Ising model on the square-octagon lattice, with J₁, J₂, J₃ and J₆

The infinite square-octagon lattice consists of the integer points (x, y) with exactly one coordinate divisible by 3, with metric R² = x² + y². Each site has a spin σ = ±1, and H = Σ J σᵢσⱼ, counting each pair once, with couplings labelled by symmetry class.

class | R² | example | pairs per site
1 | 1 | (1,0) to (2,0) | 1/2
2 | 2 | (1,0) to (0,1) | 1
3 | 4 | (−1,0) to (1,0) | 1/2
6 | 9 | (−2,0) to (1,0) | 1

Bound the ground-state energy per site, E₀, for (J₁, J₂, J₃, J₆) = (5, 2, 1, −1), (−8, −2, −1, 1) and (−3, 2, 1, 1).

With spatial averages C = ⟨σᵢσⱼ⟩, the energy per site is E = (1/2)J₁C₁ + J₂C₂ + (1/2)J₃C₃ + J₆C₆. An inequality that holds in every state of a small cluster can be averaged over all the cluster's symmetry images. That makes it a linear constraint on these moments in any configuration, periodic or not. Below, a, b, c, … are the values on a cluster's sites, in order, and brackets give the classes of their pairs. Each step adds a constraint that the last optimum violates, and minimizes E again. The steps were picked from a wider search, with the final certificate known.

For (5, 2, 1, −1), E = (5/2)C₁ + 2C₂ + (1/2)C₃ − C₆. Term by term, E ≥ −6 at the moments (C₁, C₂, C₃, C₆) = (−1, −1, −1, 1).
On the right triangle a (−1,0), b (1,0), c (0,1) [ac, bc in class 2; ab in 3], ⟨(a+b+c)²⟩ = 3 + 4C₂ + 2C₃ ≥ 1, as the sum is odd, so L₁ = 1 + 2C₂ + C₃ ≥ 0. It was −2 at the last optimum; now linear programming gives E ≥ −5 at (−1, −1, 1, 1).
On the straight row a (−1,0), b (1,0), c (2,0) [bc in 1; ab in 3; ac in 6], (b+c−a)² ≥ 1 gives L₂ = 1 + C₁ − C₃ − C₆ ≥ 0. It was −2; now E ≥ −4 at (−1, 0, −1, 1).
The certificate is E + 4 = L₁ + (1/2)L₂ + 2(1 + C₁) + (1/2)(1 − C₆), in which no term is negative. From above, a search of periodic cells suggests σ = −1 only where x − y ≡ 2 mod 3 (4-site cell). Per cell 2 of 2, 2 of 4, 2 of 2 and 0 of 4 pairs are antiparallel, which matches the optimum, so E₀ = −4.
Relative to the ordering energy (a uniformly random configuration’s energy minus this one’s), 4, the gap went 50%, 25%, 0, and dropping one constraint reopens it to 50% (L₁) or 25% (L₂). For general couplings the multipliers are J₂/2 on L₁, (J₂ − J₃)/2 on L₂, (J₁ − J₂ + J₃)/2 on (1 + C₁) and (J₃ − J₂ − 2J₆)/2 on (1 − C₆). Varying J₃ alone, the proof holds for 0 ≤ J₃ ≤ 2. Below 0 the structure is beaten by σ = −1 only where 3x + y ≡ 0, 1, 5 mod 6 (8-site cell), with moments (−1, −1, 1, −1).

For (−8, −2, −1, 1), E = −4C₁ − 2C₂ − (1/2)C₃ + C₆. With L₁ and L₂, E ≥ −15/2 at (1, 1, 1, −1).
On the sites of L₂, (a−b+c)² ≥ 1 gives L₃ = 1 − C₁ − C₃ + C₆ ≥ 0. It was −2; now E ≥ −13/2 at (1, 1, −1, −1).
On the sites of L₁, (a+b−c)² ≥ 1 gives L₄ = 1 − 2C₂ + C₃ ≥ 0. It was −2; now E ≥ −11/2 at (1, 1, 1, 1).
The certificate is E + 11/2 = L₃ + (1/2)L₄ + 3(1 − C₁) + (1 − C₂). Take σ = +1 everywhere. Per cell 0 of 2, 0 of 4, 0 of 2 and 0 of 4 pairs are antiparallel, which matches the optimum, so E₀ = −11/2.
Relative to the ordering energy, 11/2, the gap went 36%, 18%, 0, and dropping one constraint reopens it to 36% (L₃) or 18% (L₄). As C₃ = 1 + L₄ − 2(1 − C₂), and C₃ ≤ 1 always, any configuration within ε of E₀ has 1 − 2ε ≤ C₃ ≤ 1.

For (−3, 2, 1, 1), E = −(3/2)C₁ + 2C₂ + (1/2)C₃ + C₆. With L₁ to L₄, E ≥ −3 at (1, 0, −1, −1).
The certificate is E + 3 = L₁ + (1/2)L₃ + (1 − C₁) + (1/2)(1 + C₆). Take σ = −1 only where x − y ≡ 1, 2 mod 6 (8-site cell). Per cell 0 of 4, 4 of 8, 4 of 4 and 8 of 8 pairs are antiparallel, which matches the optimum, so E₀ = −3.
Relative to the ordering energy, 3, dropping one constraint reopens the gap to 67% (L₁) or 33% (L₃). The simpler choice of σ = −1 only where x ≡ 1, 2 mod 3 (4-site cell) has moments (1, −1, 1, 1), so the certificate's nonzero term is 1 + C₆ = 2, and it lies (1/2)·2 = 1 above the lower bound.

The searches whose results were kept took under 0.01 s, with candidate clusters and inequalities already listed.